Valence bonds for a Heisenberg magnet on a graph of six sites and eight bonds

Site i has spin sᵢ and spin vector Sᵢ (ħ = 1). Enclose the lowest level E₀ of total spin 0, for
  (a) H = S₁·S₂ + S₂·S₃ + S₂·S₄ + S₃·S₄ + S₃·S₅ + S₄·S₅ + S₄·S₆ + S₅·S₆, with all spins 1/2
  (b) H = 2S₁·S₂ + S₂·S₃ + 2S₂·S₄ + 2S₃·S₄ + S₃·S₅ + 2S₄·S₅ + 2S₄·S₆ + S₅·S₆, with all spins 1/2
  (c) H = S₁·S₂ + S₂·S₃ + 2S₂·S₄ + 2S₃·S₄ + S₃·S₅ + 2S₄·S₅ + 2S₄·S₆ + S₅·S₆, with all spins 1/2
  (d) H = 4S₁·S₂ + S₂·S₃ + 3S₂·S₄ + 3S₃·S₄ + S₃·S₅ + 4S₄·S₅ + 3S₄·S₆ + S₅·S₆, with all spins 1/2

Bounds, including those on percentages, are rounded outwards (lower ones down, upper ones up). Percentages come from the rounded numbers as printed.

(a) Let (i j) be the singlet ↑ᵢ↓ⱼ − ↓ᵢ↑ⱼ. A basis is a = (1 2)(3 4)(5 6), b = (1 6)(2 3)(4 5), c = (1 2)(3 6)(4 5), d = (1 4)(2 3)(5 6), e = (1 6)(2 5)(3 4). The operator Tᵢⱼ = ½ − 2Sᵢ·Sⱼ is 1 minus the swap, and crossed bonds reduce by (1 3)(2 4) = (1 2)(3 4) + (1 4)(2 3). It turns a, b, c, d, e into
  T₁₂: 2a, −c, 2c, −a, −a
  T₂₃: −d, 2b, −b, 2d, −b
  T₂₄: a + d, b + e, −a − b − d − e, a + d, b + e
  T₃₄: 2a, −e, −a, −a, 2e
  T₃₅: a + c, b + e, a + c, −a − b − c − e, b + e
  T₄₅: −c, 2b, 2c, −b, −b
  T₄₆: a + c, b + d, a + c, b + d, −a − b − c − d
  T₅₆: 2a, −d, −a, 2d, −a
Here H = 2 + K/2 with K = −T₁₂ − T₂₃ − T₂₄ − T₃₄ − T₃₅ − T₄₅ − T₄₆ − T₅₆, and
  Ka = −9a − c
  Kb = −7b + c − e
  Kc = a + 2b − 6c + d + e
  Kd = 2a + b + c − 6d + e
  Ke = 3a + b + c + d − 4e

The characteristic polynomial is x⁵ + 32x⁴ + 400x³ + 2436x² + 7208x + 8264. At x = −9.16 − u, it is −(u⁵ + 13.8u⁴ + 66.576u³ + 131.87…u² + 90.31…u + 0.337…), which has no zero for u ≥ 0, and at x = −9.15 it has the other sign, about 0.55. So the lowest root lies between −9.16 and −9.15. Hence −2.58 ≤ E₀ ≤ −2.575. The best single pairing, (1 2)(3 5)(4 6), has −9/4, so resonance supplies between 12% and 13% of E₀.

(b) Here H = 13/4 + K/2 with K = −2T₁₂ − T₂₃ − 2T₂₄ − 2T₃₄ − T₃₅ − 2T₄₅ − 2T₄₆ − T₅₆, and
  Ka = −15a − c − d
  Kb = −11b + 2c − d − e
  Kc = 2a + 3b − 11c + 2d + 2e
  Kd = 3a + b + c − 8d + e
  Ke = 5a + 2b + 2c + 2d − 7e

The characteristic polynomial is x⁵ + 52x⁴ + 1056x³ + 10452x² + 50336x + 94112 = (x² + 24x + 136)(x³ + 28x² + 248x + 692). At x = −14 − u, x³ + 28x² + 248x + 692 is −(u³ + 14u² + 52u + 36). The lowest root is −12 − 2√2 ≈ −14.8284. Hence E₀ = −11/4 − √2 ≈ −4.1642. The best single pairing, (1 2)(3 5)(4 6), has −15/4, so resonance supplies about 9.9% of E₀.

(c) Here H = 3 + K/2 with K = −T₁₂ − T₂₃ − 2T₂₄ − 2T₃₄ − T₃₅ − 2T₄₅ − 2T₄₆ − T₅₆, and
  Ka = −13a − c − d
  Kb = −11b + c − d − e
  Kc = 2a + 3b − 9c + 2d + 2e
  Kd = 2a + b + c − 8d + e
  Ke = 4a + 2b + 2c + 2d − 7e

The characteristic polynomial is x⁵ + 48x⁴ + 906x³ + 8392x² + 38061x + 67392 = (x + 9)²(x + 13)(x² + 17x + 64). The factor x² + 17x + 64 first vanishes at −17/2 − √33/2 ≈ −11.37. The lowest root is −13. Hence E₀ = −7/2 = −3.5. The best single pairing, (1 2)(3 5)(4 6), has −3, so resonance supplies about 14% of E₀. An eigenvector is −4a + 2b − 2c + e.

(d) Here H = 5 + K/2 with K = −4T₁₂ − T₂₃ − 3T₂₄ − 3T₃₄ − T₃₅ − 4T₄₅ − 3T₄₆ − T₅₆, and
  Ka = −23a − 2d
  Kb = −17b + 4c − 2d − e
  Kc = 3a + 4b − 20c + 3d + 3e
  Kd = 5a + 2b + c − 10d + e
  Ke = 8a + 4b + 3c + 3d − 10e

The characteristic polynomial is x⁵ + 80x⁴ + 2478x³ + 37032x² + 266445x + 736976. At x = −22.77 − u, it is −(u⁵ + 33.85u⁴ + 376.329u³ + 1429.46…u² + 605.06…u + 0.543…), and at x = −22.76 it is about 5.36. So the lowest root lies between −22.77 and −22.76. Hence −6.385 ≤ E₀ ≤ −6.38. The best single pairing, (1 2)(3 5)(4 6), has −6, so resonance supplies between 5.9% and 6.1% of E₀.